Free energy of a spin-1/2 Heisenberg cluster of seven sites

Quantum spins a, b, c, d, e, f, g of size 1/2 have H = ΣJ S·S′ = a·b + b·d + b·e + c·e + c·f + c·g − (a·d + b·c). With ħ and Boltzmann's constant 1, bound F = −T ln Z at T = 1/2.

Bounds are rounded outwards (lower ones down, upper ones up), and the gaps between them come from the printed numbers.

There are 2⁷ = 128 states. With X = S(S + 1) = 3/4, the means mₙ of Hⁿ over them are m₁ = 0, m₂ = ΣJ²XX′/3 = (6×(3/4)² + 2×(3/4)²)/3 = 3/2 and, with two triangles, abd and bce, m₃ = (2/3)ΣΠ(JX) − ΣJ³XX′/6 = (2/3)(−2×27/64) − (9/4)/6 = −15/16. Exact integer traces give the next ones as 171/32, −135/16, 1899/64, −17073/256.

Adding angular momenta, b·(a + d + e) ≥ −5/4, −a·d ≥ −1/4, −b·c ≥ −1/4 and c·(e + f + g) ≥ −5/4, so H ≥ −3. Likewise b·(a + d + e) ≤ 3/4, −a·d ≤ 3/4, −b·c ≤ 3/4 and c·(e + f + g) ≤ 3/4, so H ≤ 3.

Z/128 is the mean over the spectrum of φ(x) = exp(−2x), whose derivatives alternate in sign. A Gauss, Radau or Lobatto rule replaces the spectrum by a few weighted nodes with the same first K moments. It fixes none, one or both of those two ends as nodes, and the others are the roots of an orthogonal polynomial. By Hermite's remainder it overestimates Z if it has a node at −3, and otherwise underestimates it.
K = 2: Radau gives (1/7) φ(−3) + (6/7) φ(1/2) ≈ 57.63 + 0.32, so F ≥ −4.456.
   Radau gives (6/7) φ(−1/2) + (1/7) φ(3) ≈ 2.330 + 0.0004, so F ≤ −2.849.
K = 3: Lobatto gives (1/10) φ(−3) + (96/115) φ(1/8) + (3/46) φ(3) ≈ 40.34 + 0.65 + 0.0002, so F ≥ −4.283.
   Gauss, from the roots of 8x² + 5x − 12, gives 0.37638 φ((−5 − √409)/16) + 0.6236 φ((−5 + √409)/16) ≈ 8.809 + 0.093, so F ≤ −3.519.
K = 4: Radau, from the roots of 240x² − 64x − 253, gives (107/2099) φ(−3) + 0.46177 φ((8 − √3859)/60) + 0.4873 φ((8 + √3859)/60) ≈ 20.57 + 2.80 + 0.05, so F ≥ −4.003.
   Radau, from the roots of 400x² + 464x − 493, gives 0.29057 φ(−1.8326) + 0.6856 φ(0.6726) + (107/4499) φ(3) ≈ 11.35 + 0.18 + 6×10⁻⁵, so F ≤ −3.648.
K = 5: Lobatto, from the roots of 6860x² + 870x − 7569, gives 0.042956 φ(−3) + 0.39697 φ(−1.116) + 0.55116 φ(0.9889) + 0.0089136 φ(3) ≈ 17.33 + 3.70 + 0.08 + 2×10⁻⁵, so F ≥ −3.951.
   Gauss, from the roots of 1712x³ + 2520x² − 4524x − 2175, gives 0.13459 φ(−2.3628) + 0.4720 φ(−0.4125) + 0.3934 φ(1.303) ≈ 15.18 + 1.08 + 0.03, so F ≤ −3.821.
K = 6: Radau, from the roots of 32392x³ + 3420x² − 73794x + 5505, gives 0.031986 φ(−3) + 0.23233 φ(−1.598) + 0.42874 φ(0.07505) + 0.30694 φ(1.417) ≈ 12.90 + 5.68 + 0.37 + 0.02, so F ≥ −3.898.
   Radau, from the roots of x³ + 1.99235x² − 2.03887x − 1.91182, gives 0.104956 φ(−2.50186) + 0.43234 φ(−0.6558) + 0.45893 φ(1.165) + 0.0037722 φ(3) ≈ 15.63 + 1.60 + 0.04 + 9×10⁻⁶, so F ≤ −3.850.

Twenty traces took <0.01 s. Gaps are relative to −T ln 128 − F, which is 1.45 at the last row's midpoint, and K = 11 is skipped.
K | F ≥ | F ≤ | gap
6 | −3.898 | −3.850 | 3.3%
7 | −3.888 | −3.872 | 1.1%
8 | −3.8788 | −3.8751 | 0.26%
9 | −3.87773 | −3.87676 | 0.067%
10 | −3.87708 | −3.87690 | 0.012%
12 | −3.8770081 | −3.8770014 | 0.00046%
13 | −3.8770061 | −3.8770047 | 9.7×10⁻⁵%
For the lower bound at K = 6, the bond-by-bond floor −5 gives −4.093, and the floor −2.87 from a certified diagonalization gives −3.889.

The susceptibility has χT = tr M²e^(−H/T)/Z, with M = ΣSᶻ. The same rules bound that trace, on the spectrum weighted by M², and it is divided by the opposite bound on Z. The mean of M² over all states is ΣX/3 = 7/4, that of M²H is (2/9)ΣJXX′ = 1/2, and higher powers of H give 33/16, −7/64, 737/128, −413/64. With K = 12:
T | F ≥ | F ≤ | χT ≥ | χT ≤
2 | −10.109 | −10.108 | 1.452 | 1.453
1 | −5.668 | −5.667 | 1.173 | 1.174
1/2 | −3.878 | −3.877 | 0.968 | 0.969
1/4 | −3.270 | −3.268 | 1.049 | 1.057
1/8 | −3.06 | −3.03 | 1.04 | 1.32